A Schur complement for the transverse-field Ising model on a graph of six sites and six bonds

The bonds ⟨ij⟩ are 1–2, 2–3, 2–4, 2–5, 2–6, 5–6. With Pauli matrices, H = Σ J ZᵢZⱼ − Σ h Xᵢ. Enclose the lowest eigenvalue E₀ for
  (a) J = −1 on 2–5, 2–6 and −2 elsewhere; h = 1
  (b) J = 1 on 5–6, −2 on 2–5, 2–6 and 2 elsewhere; h = 2 on sites 5, 6 and 1 elsewhere

Bounds, including intermediate ones, are rounded outwards (lower ones down, upper ones up). Percentages come from the rounded numbers as printed.

(a) No off-diagonal element is positive, so by Perron–Frobenius some ground state is nonnegative and has every symmetry. Up to the site permutations (1 3 4), (1 3) and (5 6), and flipping all spins, the amplitudes (with their weights) are ψ₁ on ↑↑↑↑↑↑ (2), ψ₂ on ↓↑↑↑↑↑ (6), ψ₃ on ↑↓↑↑↑↑ (2), ψ₄ on ↑↑↑↑↓↑ (4), ψ₅ on ↓↓↑↑↑↑ (6), ψ₆ on ↓↑↓↑↑↑ (6), ψ₇ on ↓↑↑↑↓↑ (12), ψ₈ on ↑↓↑↑↓↑ (4), ψ₉ on ↑↑↑↑↓↓ (2), ψ₁₀ on ↓↓↓↑↑↑ (6), ψ₁₁ on ↓↓↑↑↓↑ (12), ψ₁₂ on ↓↑↓↓↑↑ (2). The weight w counts the configurations that share an amplitude. H is symmetric for the squared norm Σ wψ², and ⟨H⟩ = Σ wψ(Hψ)/Σ wψ². On the amplitudes, H acts as
  (Hψ)₁ = −10ψ₁ − 3ψ₂ − ψ₃ − 2ψ₄
  (Hψ)₂ = −ψ₁ − 6ψ₂ − ψ₅ − 2ψ₆ − 2ψ₇
  (Hψ)₃ = −ψ₁ + 6ψ₃ − 3ψ₅ − 2ψ₈
  (Hψ)₄ = −ψ₁ − 4ψ₄ − 3ψ₇ − ψ₈ − ψ₉
  (Hψ)₅ = −ψ₂ − ψ₃ + 2ψ₅ − 2ψ₁₀ − 2ψ₁₁
  (Hψ)₆ = −2ψ₂ − 2ψ₆ − ψ₁₀ − 2ψ₁₁ − ψ₁₂
  (Hψ)₇ = −ψ₂ − ψ₄ − ψ₁₀ − 3ψ₁₁
  (Hψ)₈ = −ψ₃ − ψ₄ + 8ψ₈ − 3ψ₁₁ − ψ₁₂
  (Hψ)₉ = −2ψ₄ − 6ψ₉ − 3ψ₁₀ − ψ₁₂
  (Hψ)₁₀ = −2ψ₅ − ψ₆ − 2ψ₇ − ψ₉ − 2ψ₁₀
  (Hψ)₁₁ = −ψ₅ − ψ₆ − 3ψ₇ − ψ₈ + 4ψ₁₁
  (Hψ)₁₂ = −3ψ₆ − 2ψ₈ − ψ₉ + 2ψ₁₂

Single out ψ₁, which has the lowest diagonal entry. Call its index a, and write Hₐₖ for the coefficient of ψₖ in (Hψ)ₐ. The block Q of the other amplitudes has no positive off-diagonal element. So for any positive vector u, it exceeds the diagonal matrix of the ratios dₖ = (Qu)ₖ/uₖ by a sum of squares. Eliminating those amplitudes then proves H ≥ E, if E is below every dₖ and Σₖ HₐₖHₖₐ/(dₖ − E) ≤ Hₐₐ − E. With u = (3, 1, 2, 1, 2, 1, 1, 2, 1, 1, 1) the ratios are −25/3, 1, −7, −6, −7, −9, 1, −10, −10, −3, −8, and E = −11.48 passes:
  3/(−25/3 + 11.48) + 1/(1 + 11.48) + 2/(−7 + 11.48) ≤ 1.4800 ≤ −10 + 11.48 = 1.48.

With u = (10, 3, 7, 2, 3, 2, 1, 5, 2, 1, 2) the ratios are −36/5, 10/3, −40/7, −15/2, −32/3, −11, −7, −52/5, −10, −8, −6, and E = −11.19 passes:
  3/(−36/5 + 11.19) + 1/(10/3 + 11.19) + 2/(−40/7 + 11.19) ≤ 1.1860 ≤ −10 + 11.19 = 1.19.

For an upper bound, ψ = (29, 7, 2, 5, 1, 2, 1, 0, 3, 1, 0, 1) has Hψ = (−323, −78, −20, −55, −9, −20, −13, −8, −32, −11, −6, −7) and ⟨H⟩ = (−18734 − 3276 − 80 − 1100 − 54 − 240 − 156 − 192 − 66 − 14)/(1682 + 294 + 8 + 100 + 6 + 24 + 12 + 18 + 6 + 2) = −2989/269 ≤ −11.1115. Second-order perturbation theory, Hₐₐ − Σₖ HₐₖHₖₐ/(Hₖₖ − Hₐₐ), gives −10 − 3/4 − 1/16 − 1/3 ≈ −11.146, within the bounds.

Hence −11.19 ≤ E₀ ≤ −11.1115, a gap of 7.1% of the trial energy's depth below the best unsymmetrized configuration (at −10). Numerically (uncertified) E₀ ≈ −11.1408, so the lower bound has 63% of the slack.

(b) Now
  (Hψ)₁ = 3ψ₁ − 3ψ₂ − ψ₃ − 4ψ₄
  (Hψ)₂ = −ψ₁ − ψ₂ − ψ₅ − 2ψ₆ − 4ψ₇
  (Hψ)₃ = −ψ₁ − ψ₃ − 3ψ₅ − 4ψ₈
  (Hψ)₄ = −2ψ₁ + 5ψ₄ − 3ψ₇ − ψ₈ − 2ψ₉
  (Hψ)₅ = −ψ₂ − ψ₃ + 3ψ₅ − 2ψ₁₀ − 4ψ₁₁
  (Hψ)₆ = −2ψ₂ − 5ψ₆ − ψ₁₀ − 4ψ₁₁ − ψ₁₂
  (Hψ)₇ = −2ψ₂ − ψ₄ + ψ₇ − 2ψ₁₀ − 3ψ₁₁
  (Hψ)₈ = −2ψ₃ − ψ₄ − 7ψ₈ − 3ψ₁₁ − 2ψ₁₂
  (Hψ)₉ = −4ψ₄ + 11ψ₉ − 3ψ₁₀ − ψ₁₂
  (Hψ)₁₀ = −2ψ₅ − ψ₆ − 4ψ₇ − ψ₉ + 7ψ₁₀
  (Hψ)₁₁ = −2ψ₅ − 2ψ₆ − 3ψ₇ − ψ₈ − 3ψ₁₁
  (Hψ)₁₂ = −3ψ₆ − 4ψ₈ − ψ₉ − 9ψ₁₂

Single out ψ₁₂. With u = (1, 2, 3, 1, 1, 3, 1, 6, 1, 1, 2) the ratios are −10, −7, −31/3, −8, −12, −28/3, −12, −55/6, 4, −3, −23/2, and E = −12.46 passes:
  3/(−28/3 + 12.46) + 8/(−55/6 + 12.46) + 1/(4 + 12.46) ≤ 3.4494 ≤ −9 + 12.46 = 3.46.

With u = (3, 4, 10, 3, 4, 11, 3, 24, 3, 2, 7) the ratios are −25/3, −45/4, −121/10, −10, −17/2, −93/11, −11, −53/6, 5, −10, −12, and E = −12.22 passes:
  3/(−93/11 + 12.22) + 8/(−53/6 + 12.22) + 1/(5 + 12.22) ≤ 3.2170 ≤ −9 + 12.22 = 3.22.

For an upper bound, ψ = (1, 2, 7, 2, 2, 8, 2, 17, 2, 1, 5, 30) has Hψ = (−18, −29, −82, −19, −25, −95, −21, −210, −19, −15, −58, −364) and ⟨H⟩ = (−36 − 348 − 1148 − 152 − 300 − 4560 − 504 − 14280 − 76 − 90 − 3480 − 21840)/(2 + 24 + 98 + 16 + 24 + 384 + 48 + 1156 + 8 + 6 + 300 + 1800) ≤ −12.1091. Second-order perturbation theory gives −9 − 3/4 − 4 − 1/20 = −13.8, provably too low.

Hence −12.22 ≤ E₀ ≤ −12.1091, a gap of 3.6% of the trial energy's depth below the best unsymmetrized configuration (at −9). Numerically E₀ ≈ −12.1251, so the lower bound has 86% of the slack.